Ground-state phase diagram of the Ising model on the sodalite net

The infinite sodalite net has sites (2,1,0), (1,2,0), (2,0,1), (0,2,1), (1,0,2), (0,1,2), repeated with periods (2,2,2), (2,−2,2) and (−2,2,2), with metric R² = x² + y² + z². Each site has a spin σ = ±1, and H = Σ J σᵢσⱼ, counting each pair once, with couplings labelled by symmetry class.

class | R² | example | pairs per site
1 | 2 | (2,1,0) to (1,2,0) | 2
2 | 4 | (2,−1,0) to (2,1,0) | 1
3 | 6 | (1,2,0) to (2,0,1) | 4

Bound the ground-state energy per site, E₀, for all real J₁, J₂ and J₃.

With spatial averages C = ⟨σᵢσⱼ⟩, the energy per site is E = 2J₁C₁ + J₂C₂ + 4J₃C₃. An inequality that holds in every state of a small cluster can be averaged over all the cluster's symmetry images. That makes it a linear constraint on these moments in any configuration, periodic or not. Below, a, b, c, … are the values on a cluster's sites, in order, and brackets give the classes of their pairs.

On the triangle a (2,1,0), b (1,2,0), c (2,0,1) [ab, ac in class 1; bc in 3], ⟨(b+c−a)²⟩ = 3 − 4C₁ + 2C₃ ≥ 1, as the sum is odd, so L₁ = 1 − 2C₁ + C₃ ≥ 0.
On the right triangle a (2,−1,0), b (2,1,0), c (2,0,1) [ac, bc in 1; ab in 2], (a+b−c)² ≥ 1 gives L₂ = 1 − 2C₁ + C₂ ≥ 0.
On (1,2,0), (2,0,1), (0,1,2) [all pairs in class 3], (a+b+c)² ≥ 1 gives L₃ = 1 + 3C₃ ≥ 0.
On (2,−1,0), (2,1,0), (1,0,2) [ab in 2; ac, bc in 3], (a+b−c)² ≥ 1 gives L₄ = 1 + C₂ − 2C₃ ≥ 0.
On the sites of L₁, (a+b+c)² ≥ 1 gives L₅ = 1 + 2C₁ + C₃ ≥ 0.
On the sites of L₂, (a+b+c)² ≥ 1 gives L₆ = 1 + 2C₁ + C₂ ≥ 0.
On a (2,0,−1), b (2,1,0), c (1,2,0), d (3,2,0), e (2,0,1) [ab, bc, bd, be in 1; ae, cd in 2; ac, ad, ce, de in 3], ⟨(a−b+c+d+e)²⟩ = 5 − 8C₁ + 4C₂ + 8C₃ ≥ 1, so L₇ = 1 − 2C₁ + C₂ + 2C₃ ≥ 0.
On the sites of L₇, ⟨(a+b+c+d+e)²⟩ = 5 + 8C₁ + 4C₂ + 8C₃ ≥ 1, so L₈ = 1 + 2C₁ + C₂ + 2C₃ ≥ 0.

These, with the obvious 1 − C₂ ≥ 0, enclose a polytope with 10 vertices. As E is linear, its least value at a vertex bounds E₀ from below.

vertex | k with Lₖ = 0 | C₁ | C₂ | C₃ | E
I | 1, 2, 4 | 1 | 1 | 1 | 2J₁ + J₂ + 4J₃
II | 2, 4, 6, 7, 8 | 0 | −1 | 0 | −J₂
III | 3, 5 | −1/3 | 1 | −1/3 | (3J₂ − 2J₁ − 4J₃)/3
IV | 3, 5, 8 | −1/3 | 1/3 | −1/3 | (J₂ − 2J₁ − 4J₃)/3
V | 1, 3 | 1/3 | 1 | −1/3 | (2J₁ + 3J₂ − 4J₃)/3
VI | 1, 3, 7 | 1/3 | 1/3 | −1/3 | (2J₁ + J₂ − 4J₃)/3
VII | 3, 7, 8 | 0 | −1/3 | −1/3 | (−J₂ − 4J₃)/3
VIII | 4, 5, 6 | −1 | 1 | 1 | J₂ + 4J₃ − 2J₁
IX | 1, 2, 7 | 1/2 | 0 | 0 | J₁
X | 5, 6, 8 | −1/2 | 0 | 0 | −J₁

Periodic structures realize these:
I: σ = +1 everywhere.
II: σ = −1 only at (2,1,0), (1,2,0), (2,0,1), with periods (2,2,2), (2,−2,2), (−2,2,2) (6-site cell).
III: σ = −1 only where y ≡ 1 mod 2 (6-site cell).
IV: σ = −1 only at (2,0,1), (0,2,1), (0,1,2), with periods (2,2,2), (2,−2,2), (−2,2,2) (6-site cell).
V: σ = −1 only at (2,0,1), (1,0,2), (3,0,2), (0,1,2), (0,3,2), (2,0,3), with periods (4,0,0), (0,4,0), (0,0,4) (12-site cell).
VI: σ = −1 only at (2,0,1), (1,0,2), (3,0,2), (0,1,2), (0,3,2), (0,2,3), with periods (4,0,0), (0,4,0), (0,0,4) (12-site cell).
VII: σ = −1 only where x + 2y + z ≡ 0, 1, 3 mod 8 (12-site cell).
VIII: σ = −1 only at (1,2,0), (3,2,0), (2,0,1), (0,1,2), (0,3,2), (2,0,3), with periods (4,0,0), (0,4,0), (0,0,4) (12-site cell).
IX: σ = −1 only where x − y − z ≡ 1, 3 mod 8 (24-site cell).
X: σ = −1 only at (2,0,−1), (0,2,−1), (1,−2,0), (2,1,0), (−1,2,0), (2,3,0), (0,−2,1), (−2,0,1), (1,0,2), (3,0,2), (0,1,2), (0,3,2), with periods (4,4,0), (4,0,4), (0,4,4) (24-site cell).

As all 10 are realized, the bound is always exact. A realized vertex is a ground state wherever no adjacent vertex (in brackets) is lower, for example:
IV: J₂ ≥ 0 (III), J₁ ≥ J₂ (VII), 4J₃ ≥ J₁ + J₂ (X).
V: J₁ + 4J₃ ≥ 0 (I), J₁ ≤ 0 (III), J₂ ≤ 0 (VI).
VI: J₂ ≥ 0 (V), J₁ + J₂ ≤ 0 (VII), J₁ + 4J₃ ≥ J₂ (IX).
VII: 2J₃ ≥ J₂ (II), J₂ ≥ J₁ (IV), J₁ + J₂ ≥ 0 (VI).
VIII: J₁ ≥ 0 (I), J₁ ≥ J₂ + 2J₃ (II), J₁ ≥ 4J₃ (III), J₁ ≥ J₂ + 4J₃ (X).
IX: J₁ + J₂ + 4J₃ ≥ 0 (I), J₁ + J₂ ≤ 0 (II), J₂ ≥ J₁ + 4J₃ (VI).
X: J₁ ≥ J₂ (II), J₁ + J₂ ≥ 4J₃ (IV), J₂ + 4J₃ ≥ J₁ (VIII).

The last table starts from the box in which each moment has its own range, and admits the Lₖ by cluster size. It counts the region's vertices and those that a structure realizes. The searches whose results were kept took 0.05 s, with candidate clusters and inequalities already listed.

inequalities | vertices | realized | relative volume
none | 8 | 2 | 5.27
up to 3 sites | 8 | 5 | 1.06
up to 5 sites | 10 | 10 | 1.00